HeH²⁺ in a hard spheroid

Let r₁ and r₂ be the distances from z = −0.25 and z = 0.25 on the axis. An electron is kept to r₁ + r₂ < 0.75, with ψ = 0 on the boundary and H = −½∇² − 1/r₁ − 2/r₂, in atomic units. Enclose E, the lowest level with L_z = 0, in the 3D continuum.

Bounds are rounded outwards (lower ones down, upper ones up), as are the least and greatest ratios before they are added. Gaps come from the printed numbers.

Removing the wall and merging the charges gives E ≥ −9/2.

With ξ, η = (r₁ ± r₂)/0.5 and ψ = f(ξ)g(η), 2r₁r₂(H − ε)ψ/ψ = α(ξ) + β(η), where
  αf = (1 − ξ²)f″ − 2ξf′ − (0.125εξ² + 1.5ξ)f,
  βg = (η² − 1)g″ + 2ηg′ + (0.125εη² − ½η)g.
For positive f and g that vanish at the wall, min α + min β ≥ 0 proves E ≥ ε, and max α + max β ≤ 0 proves E ≤ ε, since (H − ε)ψ/ψ then has one sign (Barta). Put ξ = 1 + ½t in f and η = 1 − 2t in g, with derivatives in t from now on. When a quotient's numerator and denominator are expanded in t^j(1 − t)^(n − j), it is a weighted mean of the ratios of their coefficients.

At ε = 37:
  αf = −(4t + t²)f″ − (4 + 2t)f′ − (6.125 + 5.375t + 1.15625t²)f, and a finite α needs f″(1) = −(6/5)f′(1),
  f = (1 − t)(87 − 29t − 5t² + 2t³) = 87 − 116t + 24t² + 7t³ − 2t⁴,
  α = (−68.875 + 22t + 1.90625t² + 8.15625t³ − 4.96875t⁴ − 2.3125t⁵)/(87 − 29t − 5t² + 2t³),
  with ratios −68.875/87 ≈ −0.7917, −322.375/406 ≈ −0.7940, −598.84375/749 ≈ −0.7995, −542.875/683 ≈ −0.7948, −239.3125/308 ≈ −0.7770, −44.09375/55 ≈ −0.8017.
  βg = −(t − t²)g″ − (1 − 2t)g′ + (4.125 − 17.5t + 18.5t²)g,
  g = 2 + 4t − 3t² − 7t³ + 6t⁴ − t⁵,
  β = (4.25 + 1.5t − 0.375t² − 82.375t³ + 236.75t⁴ − 268.625t⁵ + 128.5t⁶ − 18.5t⁷)/(2 + 4t − 3t² − 7t³ + 6t⁴ − t⁵),
  with ratios 4.25/2 ≈ 2.1250, 31.25/18 ≈ 1.7361, 97.875/63 ≈ 1.5536, 87/108 ≈ 0.8056, 82.25/98 ≈ 0.8393, 55.375/47 ≈ 1.1782, 8.875/11 ≈ 0.8068, 1.125/1 ≈ 1.1250.
Since −0.802 + 0.805 > 0, E ≥ 37.

At ε = 44:
  αf = −(4t + t²)f″ − (4 + 2t)f′ − (7 + 6.25t + 1.375t²)f,
  f = (1 − t)(23 − 6t − 3t² + t³) = 23 − 29t + 3t² + 4t³ − t⁴,
  α = (−45 + 24.25t − 9.125t² − 2.125t⁴ − 1.375t⁵)/(23 − 6t − 3t² + t³),
  with ratios −45/23 ≈ −1.957, −200.75/109 ≈ −1.842, −362.125/203 ≈ −1.784, −331.875/186 ≈ −1.784, −157.5/84 ≈ −1.875, −33.375/15 ≈ −2.225.
  βg = −(t − t²)g″ − (1 − 2t)g′ + (5 − 21t + 22t²)g,
  g = 3 + 10t − 2t² − 18t³ + t⁴ + 13t⁵ − 5t⁶,
  β = (5 + 15t − 4t² − 60t³ + 34t⁴ + 218t⁵ − 486t⁶ + 391t⁷ − 110t⁸)/(3 + 10t − 2t² − 18t³ + t⁴ + 13t⁵ − 5t⁶),
  with ratios 5/3 ≈ 1.667, 55/34 ≈ 1.618, 241/152 ≈ 1.586, 511/348 ≈ 1.468, 549/441 ≈ 1.245, 479/315 ≈ 1.521, 167/124 ≈ 1.347, 30/25 ≈ 1.200, 3/2 ≈ 1.500.
Since −1.78 + 1.67 < 0, E ≤ 44.

Polynomials fitted to flatten α and β do better, and are checked exactly. Numerical solutions guide the fits and each ε. The ranges are taken at ε ≈ E, and gaps are relative to the rise 45.1 above the free level for charge 3.
degree | range of α | range of β | lower | upper | relative gap | seconds
2 | 0.62 | 1.3 | 33 | 61 | 0.62 | 0.2
3 | 0.54 | 0.92 | 35 | 51 | 0.35 | 0.2
4 | 0.0068 | 0.12 | 40.1 | 41.3 | 0.027 | 0.2
6 | 3.2e-5 | 0.0046 | 40.625 | 40.664 | 8.6e-4 | 0.1
8 | 6.7e-8 | 1.0e-4 | 40.64422 | 40.64505 | 1.8e-5 | 0.2
11 | 4.9e-12 | 3.5e-7 | 40.6446294 | 40.6446323 | 6.4e-8 | 0.2
15 | 2.3e-15 | 1.7e-11 | 40.64463087987 | 40.64463088003 | 3.5e-12 | 0.3
α and β approach the separation constants −1.359 and 1.359 (uncertified).

Scaling the wall and both foci together:
focus's z | lower | upper
0.175 | 91.0334 | 91.0335
0.225 | 51.8175 | 51.8176
0.25 | 40.6446 | 40.6447
0.35 | 17.9871 | 17.9872